Order of two Bloch levels at X in a tetragonal lattice with space group P4̄

A particle in the infinite continuum has H = −∇² + V, with

V = −0.1 C₁ − 0.2 C₂ − 0.1 C₃ − 0.2 C₄
C₁ = cos x + cos y
C₂ = cos x cos z + cos y cos z
C₃ = cos x sin z − cos y sin z
C₄ = sin x sin y sin z

The coordinates are the phases bᵢ·r of the cell's reciprocal basis, so ∇² = ∂x² + ∂y² + 0.25∂z², with energies in units of ħ²b₁²/2m. Reciprocal vectors G = (h, j, l) have integer entries, and |G|² = h² + j² + 0.25l².

At Bloch vector k = (1/2, 0, 0), sector A is even under (x, y, z) → (−x, −y, z). Sector B is odd under (−x, −y, z). Bound their lowest levels, E_A and E_B, and Δ = E_B − E_A.

Bounds are rounded outwards (lower ones down, upper ones up), and each term in a sum's upper bound is rounded up. Percentages and bounds on Δ come from the printed numbers.

Term by term V ≥ −(0.1×2 + 0.2×2 + 0.1×2 + 0.2×1) = −1, and subdividing the cell proves V ≥ v = −0.601.

Sector A has symmetrized waves of kinetic energy 0.25, 0.5, 0.5, …, of which 14 are needed.

function | kinetic energy t | mean square
f₁ = cos(x/2) | 0.25 | 1/2
f₂ = cos(x/2) cos z | 0.5 | 1/4
f₃ = cos(x/2) sin z | 0.5 | 1/4
f₄ = cos(x/2 + y) | 1.25 | 1/2
f₅ = cos(x/2 − y) | 1.25 | 1/2
f₆ = cos(x/2 + y) cos z | 1.5 | 1/4
f₇ = cos(x/2 + y) sin z | 1.5 | 1/4
f₈ = cos(x/2 − y) cos z | 1.5 | 1/4
f₉ = cos(x/2 − y) sin z | 1.5 | 1/4
f₁₀ = cos(3x/2) | 2.25 | 1/2
f₁₁ = cos(3x/2) cos z | 2.5 | 1/4
f₁₂ = cos(3x/2) sin z | 2.5 | 1/4
f₁₃ = cos(3x/2 + y) sin z | 3.5 | 1/4
f₁₄ = cos(3x/2 − y) sin z | 3.5 | 1/4

C₁f₁ = (1/2) f₁ + (1/2) f₄ + (1/2) f₅ + (1/2) f₁₀
C₂f₁ = (1/2) f₂ + (1/2) f₆ + (1/2) f₈ + (1/2) f₁₁
C₃f₁ = (1/2) f₃ − (1/2) f₇ − (1/2) f₉ + (1/2) f₁₂
C₄f₁ = −(1/4) f₇ + (1/4) f₉ − (1/4) f₁₃ + (1/4) f₁₄
Vf₁ = −0.05 f₁ − 0.1 f₂ − 0.05 f₃ − 0.05 f₄ − 0.05 f₅ − 0.1 f₆ + 0.1 f₇ − 0.1 f₈ − 0.05 f₁₀ − 0.1 f₁₁ − 0.05 f₁₂ + 0.05 f₁₃ − 0.05 f₁₄

So f₁ has energy θ = 0.25 − 0.05 = 0.2, and squared couplings (after normalization) w₂ = 0.1²/2 = 0.005, w₃ = 0.05²/2 = 0.00125, w₄ = 0.05² = 0.0025, w₅ = 0.05² = 0.0025, w₆ = 0.1²/2 = 0.005, w₇ = 0.1²/2 = 0.005, w₈ = 0.1²/2 = 0.005, w₁₀ = 0.05² = 0.0025, w₁₁ = 0.1²/2 = 0.005, w₁₂ = 0.05²/2 = 0.00125, w₁₃ = 0.05²/2 = 0.00125 and w₁₄ = 0.05²/2 = 0.00125. W = V − v is nonnegative with mean 0.551 in f₁, so Cauchy–Schwarz gives W ≥ |Wf₁⟩⟨Wf₁|/⟨f₁, Wf₁⟩ (Aronszajn). This rank-one term lifts the lowest level of −∇² + v from −0.351 to at least E, for any E between that and the next level, −0.101, at which Σ w/(t + v − E) ≤ 0.551²/(E + 0.351) − 0.551. At E = −0.12 the left side is 0.00625/0.019 + 0.005/0.769 + 0.015/1.019 + 0.0025/1.769 + 0.00625/2.019 + 0.0025/3.019 ≤ 0.329 + 0.007 + 0.015 + 0.002 + 0.004 + 0.001 = 0.358 and the right is at least 0.763, so E_A ≥ −0.12. V averages −0.05 in f₂, so f₁ + u f₂ has energy (0.2 − 0.1 u + 0.225 u²)/(1 + 0.5 u²), and u = 0.37 gives E_A ≤ 0.19.

Sector B starts at t = 0.25, 0.5, 0.5, …, of which 14 are needed.

function | t | mean square
g₁ = sin(x/2) | 0.25 | 1/2
g₂ = sin(x/2) sin z | 0.5 | 1/4
g₃ = sin(x/2) cos z | 0.5 | 1/4
g₄ = sin(x/2 + y) | 1.25 | 1/2
g₅ = sin(x/2 − y) | 1.25 | 1/2
g₆ = sin(x/2 + y) sin z | 1.5 | 1/4
g₇ = sin(x/2 + y) cos z | 1.5 | 1/4
g₈ = sin(x/2 − y) sin z | 1.5 | 1/4
g₉ = sin(x/2 − y) cos z | 1.5 | 1/4
g₁₀ = sin(3x/2) | 2.25 | 1/2
g₁₁ = sin(3x/2) sin z | 2.5 | 1/4
g₁₂ = sin(3x/2) cos z | 2.5 | 1/4
g₁₃ = sin(3x/2 + y) sin z | 3.5 | 1/4
g₁₄ = sin(3x/2 − y) sin z | 3.5 | 1/4

C₁g₁ = −(1/2) g₁ + (1/2) g₄ + (1/2) g₅ + (1/2) g₁₀
C₂g₁ = −(1/2) g₃ + (1/2) g₇ + (1/2) g₉ + (1/2) g₁₂
C₃g₁ = −(1/2) g₂ − (1/2) g₆ − (1/2) g₈ + (1/2) g₁₁
C₄g₁ = (1/4) g₆ − (1/4) g₈ − (1/4) g₁₃ + (1/4) g₁₄
Vg₁ = 0.05 g₁ + 0.05 g₂ + 0.1 g₃ − 0.05 g₄ − 0.05 g₅ − 0.1 g₇ + 0.1 g₈ − 0.1 g₉ − 0.05 g₁₀ − 0.05 g₁₁ − 0.1 g₁₂ + 0.05 g₁₃ − 0.05 g₁₄

Here θ = 0.25 + 0.05 = 0.3, and w₂ = 0.05²/2 = 0.00125, w₃ = 0.1²/2 = 0.005, w₄ = 0.05² = 0.0025, w₅ = 0.05² = 0.0025, w₇ = 0.1²/2 = 0.005, w₈ = 0.1²/2 = 0.005, w₉ = 0.1²/2 = 0.005, w₁₀ = 0.05² = 0.0025, w₁₁ = 0.05²/2 = 0.00125, w₁₂ = 0.1²/2 = 0.005, w₁₃ = 0.05²/2 = 0.00125 and w₁₄ = 0.05²/2 = 0.00125. Now W has mean 0.651, and E = −0.11 lies between −0.351 and −0.101. The sum is 0.00625/0.009 + 0.005/0.759 + 0.015/1.009 + 0.0025/1.759 + 0.00625/2.009 + 0.0025/3.009 ≤ 0.695 + 0.007 + 0.015 + 0.002 + 0.004 + 0.001 = 0.724, against 0.651²/0.241 − 0.651 ≥ 1.107, so E_B ≥ −0.11. V averages 0.05 in g₃, so g₁ + u g₃ has energy (0.3 + 0.1 u + 0.275 u²)/(1 + 0.5 u²), and u = −0.37 gives E_B ≤ 0.29.

So far −0.3 ≤ Δ ≤ 0.41, which leaves the order open. Now let P project on a sector's n functions of least kinetic energy, listed above or not. Ritz's upper bound ignores the rest. Schur's lower bound keeps the couplings to them, but lowers V to −0.601 among them. Aronszajn's lowers W = V + 0.601 ≥ 0 to WP(PWP)⁻¹PW, and also bounds the second level, which Temple's inequality needs.

sector | n | Ritz (upper) | Schur | Aronszajn | Temple | (upper − best lower)/splitting | time
A | 1 | 0.20 | −0.13 | −0.12 | no bound | 281% | 11 ms
A | 3 | 0.178 | 0.128 | 0.134 | −0.013 | 39% | 18 ms
A | 7 | 0.170 | 0.135 | 0.138 | 0.026 | 28% | 5 ms
A | 16 | 0.1525 | 0.1464 | 0.1466 | 0.1078 | 5.2% | 16 ms
A | 40 | 0.147899 | 0.147815 | 0.147816 | 0.146588 | 0.073% | 20 ms
A | 95 | 0.14782561 | 0.14782463 | 0.14782463 | 0.14779785 | 0.00086% | 35 ms
B | 1 | 0.30 | −0.12 | −0.11 | no bound | 360% | 5 ms
B | 3 | 0.278 | 0.244 | 0.247 | 0.155 | 27% | 5 ms
B | 7 | 0.275 | 0.251 | 0.252 | 0.191 | 20% | 5 ms
B | 16 | 0.2643 | 0.2607 | 0.2607 | 0.2368 | 3.2% | 6 ms
B | 40 | 0.261589 | 0.261550 | 0.261551 | 0.260963 | 0.033% | 11 ms
B | 95 | 0.26155635 | 0.26155582 | 0.26155582 | 0.26154059 | 0.00047% | 27 ms

Hence 0.11373021 ≤ Δ ≤ 0.11373172, and A is lower. The table's percentages take the splitting as 0.113730965. Among all the levels at this k (uncertified), E_A is band 1 and E_B is band 2.

First-order perturbation theory gives Δ = 0.1. Second order gives 0.2 − 0.00625/0.25 − 0.005/1 − 0.015/1.25 − 0.0025/2 − 0.00625/2.25 − 0.0025/3.25 ≈ 0.1532 for A, which is provably too high, by about 4.7% of |Δ|. For B it gives 0.3 − 0.00625/0.25 − 0.005/1 − 0.015/1.25 − 0.0025/2 − 0.00625/2.25 − 0.0025/3.25 ≈ 0.2532, which is provably too low, by about 7.3% of |Δ|.

Against E_A ≈ 0.1478, at n = 7 the Ritz value, 0.1693, is 0.0215 too high and the Schur bound, 0.1354, is 0.0124 too low. The omitted part of the state has mean kinetic energy 1.7 and mean potential −0.07 (uncertified), where the bound assumes −0.601. Giving every omitted function the least of their kinetic energies, 1.5, makes the Schur bound 0.1232, which multiplies its error by 2.0. Using the floor −1 instead makes the Schur bound 0.1087, which multiplies its error by 3.2.